Gap of a frustration-free condensate with 4 modes

N bosons with annihilators a, b, c, d have the Hamiltonian H/N, where H = B₁†B₁ + B₂†B₂ + B₃†B₃ + B₄†B₄ + B₅†B₅ + B₆†B₆ + B₇†B₇ and
B₁ = a² − 2ad
B₂ = a² − 4d²
B₃ = ab − 2bc
B₄ = ac − 2b²
B₅ = b² − bd
B₆ = c² − d²
B₇ = cd − d²
Bound the least nonzero level Δ as N → ∞.

All bounds are rounded outwards (lower ones down, upper ones up). The percentage width comes from the printed bounds.

H is a sum of positive terms hᵢⱼ, one for each pair of particles. On monomials in the creation operators it acts by differentiation, and is an integer matrix. Two particles: H = [[4,−2,0,0,−8], [−4,4,0,0,0], [0,0,2,0,−2], [0,0,0,1,−2], [−8,0,−2,−1,36]] on a²,ad,c²,cd,d²; H = [[1,−2], [−2,4]] on ab,bc; H = [[1,−4,0], [−2,10,−1], [0,−2,1]] on ac,b²,bd. So a pair term has norm at most 38.058.

Upper bounds. A condensate φ on which every B vanishes has zero energy. Move one boson to an eigenvector of the weighted sum of ∇B∇Bᵀ/|φ|². That state is an eigenstate of H/N up to an error of order 1/√N, so each nonzero eigenvalue x is at least Δ. For example, by amplitudes a:b:c:d,
2:1:1:1 has [[22,−4,0,−40], [−4,17,−8,−1], [0,−8,13,−5], [−40,−1,−5,86]]/7, x(49x³ − 966x² + 3647x − 3246) = 0, so Δ ≤ 1.322.

Lower bounds. H² sums products of pair terms that coincide (≥ 0), share one particle (T) or are disjoint (R ≥ 0). If T + tR ≥ κH for n particles and some fixed t, averaging over the n-subsets of N particles gives T + tR(n − 3)/(N − 3) ≥ κH(N − 2)/(n − 2). For large N the left side is at most H², so Δ ≥ κ/(n − 2).

Lower bounds on Δ as n grows. Knabe's version uses only the n-particle gap ε and the pair term's norm, and the other columns are κ/(n − 2):
n | largest matrix | gap ε of H ≥ | Knabe (ε − 38.058)/(n − 2) | t = 0 | t = 1 | t = 100 | seconds
3 | 20 | 0.2915 | none | fails (≈ −4.0) | fails (≈ −4.0) | fails (≈ −4.0) | 0.02
4 | 35 | 0.5969 | none | fails (≈ −1.6) | fails (≈ −1.2) | 0.482 | 0.03
5 | 56 | 0.9824 | none | fails (≈ −0.92) | fails (≈ −0.57) | 1.21 | 0.03
7 | 120 | 2.023 | none | fails (≈ −0.49) | fails (≈ −0.12) | 1.289 | 0.05
10 | 286 | 4.316 | none | fails (≈ −0.25) | 0.194 | 1.307 | 0.3

So 1.307 ≤ Δ ≤ 1.322, a width of 1.1% of the upper bound. A worst state (uncertified) at n = 10, t = 100 has mean composition 54:15:18:13%, against 57.1:14.3:14.3:14.3% for the best condensate above.